Josephson array at offset charge 1/2 on the sodalite net: moment bootstrap

On the infinite sodalite net (the corners and edges of space-filling truncated octahedra), each site has a phase θ and an integer charge n = −i∂/∂θ. A site has 4 neighbours. With ν = n − 1/2 and θ_ij = θ_i − θ_j,
H = ½ Σ ν_i² − (1/3) Σ_⟨ij⟩ cos θ_ij.
Bound the ground-state energy per site, e.

Bounds and proved ranges are rounded outwards (lower ends down, upper ends up). Gaps come from the rounded bounds.

A first lower bound is an uncertainty relation. Let C + iS = (1/3) Σ_j exp i(θ − θ_j) around a site, so that C² + S² ≤ 16/9. For A = ν − i(1/2)S, A†A ≥ 0 reads ν² ≥ ½C − ¼S². A site's energy is at least ½ν² − ½C ≥ (1/8)C² − ¼C − 2/9, so e ≥ −25/72. Using instead ν² ≥ 1/4 and C ≤ 4/3 gives −13/24.

Trial states give the upper bounds −0.1515 from a mean-field product with ⟨n⟩ = 0.50 and |⟨exp iθ⟩| = 0.73; −0.1595 from a product of clusters of 4 sites.

The bootstrap works with the moments of a large periodic lattice's ground state, which stays a ground state when averaged over the space group, complex conjugation, the global phase and (θ, ν) → (−θ, −ν). Let 1 be a neighbour of site 0, with a prime for another such neighbour, and average over the choices. Products are Weyl-ordered. Then
e = ½⟨ν²⟩ − (2/3)⟨cos(θ₀ − θ₁)⟩.
Minimizing this under constraints that the ground state obeys gives a lower bound. For any operators O, the matrix ⟨O†O′⟩ is positive (positivity), and ⟨[H, O]⟩ = 0 (stationarity). As no O can lower the energy, the matrix G(O, O′) = ½⟨O†[H, O′] + O′†[H, O]⟩ is positive too (stability). For example,
⟨[H, ν₀ exp i(θ₀ − θ₁)]⟩ = −1/6 − ½⟨cos(θ₁ − θ₁′)⟩ − ⟨ν₀ν₁ cos(θ₀ − θ₁)⟩ + ⟨ν₀² cos(θ₀ − θ₁)⟩ + (1/6)⟨cos(2θ₀ − 2θ₁)⟩ + ½⟨cos(2θ₀ − θ₁ − θ₁′)⟩ = 0
G(ν, ν) = (2/3)⟨cos(θ₀ − θ₁)⟩
G(exp(iθ), exp(iθ)) = 1/2
G(ν exp(iθ), ν exp(iθ)) = 1/8 + (3/2)⟨ν²⟩ + (2/3)⟨cos(θ₀ − θ₁)⟩
G(exp(iθ), ν exp(iθ)) = 1/4 + ⟨ν²⟩

The first rung is positivity for the operators 1, ν₀, and ν_j and exp ±iθ_0j for the 4 neighbours j of site 0. Later rungs add stationarity and stability, which grow with the moments in use, and these groups of operators (not counting any that the first rung has):
phases (15 operators): exp iθ within two steps
far (34 operators): ν and exp iθ_ij on bonds with an end within one step
two-step (32 operators): exp iθ_ik for two-step paths ijk that contain site 0
doubles (44 operators): exp 2iθ_ij on bonds at site 0, and exp ±i(θ_ji + θ_jk) for paths ijk that contain site 0
kicks (26 operators): exp iθ_i times 1, ν_i, ν_j or exp iθ_ij on the same bonds
currents (16 operators): ν_i exp ±iθ_ij there
integers: ⟨O†N(N − 1)O′⟩ is positive for phase factors O, as N = n₀ or n₀ + n_j is a whole number
Each dual certificate is checked in interval arithmetic. Its residual is controlled by a priori bounds from ⟨ν²⟩ ≤ 1.6, which holds because e is at most the energy of n = 0.

Each row keeps the earlier constraints. Where there was a choice, the first column shows the gap that each candidate would leave, and the best was taken. Gaps to −0.1595 are relative to the best trial state's gain over the state n = 0, which is 1/8 + 0.1595 = 0.2845.
gap if added | added | moments | largest matrix | e ≥ | gap | seconds (other candidates excluded)
– | first rung | 10 | 14 | −0.2885 | 45% | 0.02
phases 45%, far 40%, two-step 35%, doubles 29%, kicks 25%, currents 25%, integers 45%, stationarity 45%, stability 45% | kicks | 29 | 26 | −0.2304 | 25% | 0.03
phases 22%, far 23%, two-step 24%, doubles 25%, currents 25%, integers 25%, stationarity 25%, stability 24% | phases | 45 | 36 | −0.2230 | 22% | 0.03
far 22%, two-step 22%, doubles 22%, currents 22%, integers 22%, stationarity 22%, stability 22% | far | 77 | 48 | −0.2220 | 22% | 0.06
two-step 21%, doubles 21%, currents 20%, integers 22%, stationarity 21%, stability 21% | currents | 93 | 64 | −0.2159 | 20% | 0.08
two-step 18%, doubles 17%, integers 17%, stationarity 18%, stability 16% | stability | 204 | 64 | −0.2063 | 16% | 0.2
two-step 16%, doubles 15%, integers 15%, stationarity 16% | doubles | 414 | 108 | −0.2012 | 15% | 0.8
two-step 14%, integers 13%, stationarity 14% | integers | 422 | 108 | −0.1970 | 13% | 0.9
two-step 12%, stationarity 13% | two-step | 531 | 140 | −0.1950 | 12% | 2
– | stationarity | 531 | 140 | −0.1943 | 12% | 2
The last rung has 47 stationarity equations. Its gap is 16% without currents, 15% without far, 14% without doubles, 14% without integers, 13% without stability, 13% without two-step and still 12% without any one of stationarity, kicks or phases.

Some optimal moments of the first and last rungs follow. They are uncertified, and quantities at an optimum use their unrounded values. Extremizing a moment on the last rung, with the energy held below the best trial state's, proves a range for it. A dash marks a first-rung moment that isn't in e.
moment | first rung | last rung | proved range
⟨ν²⟩ | 0.25 | 0.40 | 0.34 to 0.53
⟨cos(θ₀ − θ₁)⟩ | 0.62 | 0.59 | 0.49 to 0.64
⟨ν₀ν₁⟩ | – | −0.07 | −0.13 to 0.02
⟨cos(2θ₀ − 2θ₁)⟩ | – | 0.12 | 0.03 to 0.17
At the last optimum, G(exp(iθ), ν exp(iθ))² ≤ G(exp(iθ), exp(iθ)) G(ν exp(iθ), ν exp(iθ)) reads 0.650² ≤ 0.500 × 1.12. In all, −0.1943 ≤ e ≤ −0.1595. Fitted to the last rung's moments, the operator A ≈ ν₀ − 0.34i Σ_j sin θ_0j + 0.049i Σ_j sin 2θ_0j has ⟨A†A⟩ = 0.025 before rounding, against 0.40 for its first term alone, so its square is a nearly tight constraint.

With kicks, phases, far, currents and stability added, at other Josephson couplings:
factor | e ≥ | trial state's e | ⟨ν²⟩
1/4 | −0.010 | 0.074 | 0.004 to 0.32
1/2 | −0.051 | 0.008 | 0.01 to 0.40
2 | −0.636 | −0.594 | 0.45 to 0.76
4 | −1.643 | −1.576 | 0.77 to 1.07